Sharing the kinetic energy among the terms of the potential −4/r + √r

In the continuum in three dimensions, H = −∇² + V(r) (ħ = 1, mass ½), with V(r) = −4/r + √r. Bound the lowest level E for ℓ = 1, ℓ = 3 and ℓ = 5 by splitting H into two one-term problems. Errors, in brackets, are relative to the kinetic energy.

Bounds are rounded outwards (lower ones down, upper ones up), and the scaled levels ε are rounded down. Errors come from the printed numbers.

Give each term a share x of T = −∇². The lowest level of a sum is at least the sum of the lowest levels, which by scaling are 16ε/x for −4/r and x^(1/5) ε for √r. Each ε is the level for coefficients of unit size. It depends on λ, where the centrifugal term is (λ² − ¼)/r². For −1/r, ε = −1/(1 + 2λ)². Validated node counts bound ε from below in the other cases. The best shares make ⟨T⟩ equal in the pieces' own ground states. Next, λ²/r² can have its own shares y, so that a piece's kinetic part is proportional to x(−d²/dr² − 1/(4r²)) + yλ²/r², and its own λ is λ√(y/x). The best y make the pieces agree on ⟨1/r²⟩ too. Moments are uncertified, as is a piece's slack, which is its energy in the true state minus its lowest level. Errors are measured from the middle of the true level's interval.

For ℓ = 1, λ = 1.5, and the true level has 0.434310 < E < 0.434311, ⟨T⟩ ≈ 1.60 and ⟨1/r²⟩ ≈ 0.517. With ε = −0.0625 and 2.30049, equal shares give −2.0000 + 2.0027, or E ≥ 0.002 (27%), and ⟨T⟩ ≈ 4.00 and 0.801. Shares 0.79 and 0.21 give −1.2658 + 1.6837, or E ≥ 0.417 (1.1%), with ⟨T⟩ ≈ 1.60 and 1.60, and ⟨1/r²⟩ ≈ 0.534 and 0.464. With both kinds of share:
term | x | y | own λ | ε | level | ⟨1/r²⟩ | share of slack
−4/r | 0.66 | 0.836 | 1.6882 | −0.0522118 | −1.26574 | 0.519 | 34%
√r | 0.34 | 0.164 | 1.0418 | 2.10541 | 1.69681 | 0.518 | 66%
This sums to E ≥ 0.4310 (0.21%), so y removes 81% of the error. The radial function r exp(−½r/b) has ⟨H⟩ ≈ 0.25/b² − 1/b + 2.18095√b. At b = 0.394 that is 1.61045 − 2.53807 + 1.36897, so E ≤ 0.4414 (0.44%). The radial function r exp(−½(r/b)^1.1) has ⟨H⟩ ≈ 0.3917617/b² − 1.2505733/b + 1.936594√b. At b = 0.494 that is 1.605344 − 2.531525 + 1.361138, so E ≤ 0.43496 (0.041%).

For ℓ = 3, λ = 3.5, and the true level has 2.0796174 < E < 2.0796175, ⟨T⟩ ≈ 1.02 and ⟨1/r²⟩ ≈ 0.0700. With ε = −0.015625 and 2.95445, equal shares give −0.500000 + 2.571998, or E ≥ 2.0719 (0.76%), and ⟨T⟩ ≈ 1.00 and 1.03. Shares 0.495 and 0.505 give −0.50505 + 2.57712, or E ≥ 2.0720 (0.75%), with ⟨T⟩ ≈ 1.02 and 1.02, and ⟨1/r²⟩ ≈ 0.0729 and 0.0678. With both kinds of share:
term | x | y | own λ | ε | level | ⟨1/r²⟩
−4/r | 0.31 | 0.528 | 4.5678 | −0.00973434 | −0.502418 | 0.0700
√r | 0.69 | 0.472 | 2.8948 | 2.78044 | 2.581567 | 0.0700
This sums to E ≥ 2.07914 (0.047%), so y removes 94% of the error. The radial function r³ exp(−½(r/b)^1.3) has ⟨H⟩ ≈ 1.0135715/b² − 1.0027488/b + 2.0688696√b. At b = 0.997 that is 1.0196804 − 1.0057661 + 2.0657640, so E ≤ 2.079679 (0.0060%).

For ℓ = 5, λ = 5.5, and the true level has 2.8452473 < E < 2.8452474, ⟨T⟩ ≈ 0.959 and ⟨1/r²⟩ ≈ 0.0281. With ε = −1/144 and 3.44244, equal shares give −0.2222 + 2.9968, or E ≥ 2.774 (7.4%), and ⟨T⟩ ≈ 0.444 and 1.20. Shares 0.34 and 0.66 give −0.32680 + 3.16793, or E ≥ 2.8411 (0.43%), with ⟨T⟩ ≈ 0.961 and 0.960, and ⟨1/r²⟩ ≈ 0.0291 and 0.0277. With both kinds of share:
term | x | y | own λ | ε | level | ⟨1/r²⟩
−4/r | 0.18 | 0.359 | 7.7674 | −0.00365769 | −0.325128 | 0.0281
√r | 0.82 | 0.641 | 4.8628 | 3.2986 | 3.170242 | 0.0281
This sums to E ≥ 2.84511 (0.014%), so y removes 97% of the error. The radial function r⁵ exp(−½(r/b)^1.4) has ⟨H⟩ ≈ 1.72792067/b² − 0.8724051/b + 2.1890425√b. At b = 1.34 that is 0.9623082 − 0.6510486 + 2.5339999, so E ≤ 2.845260 (0.0013%).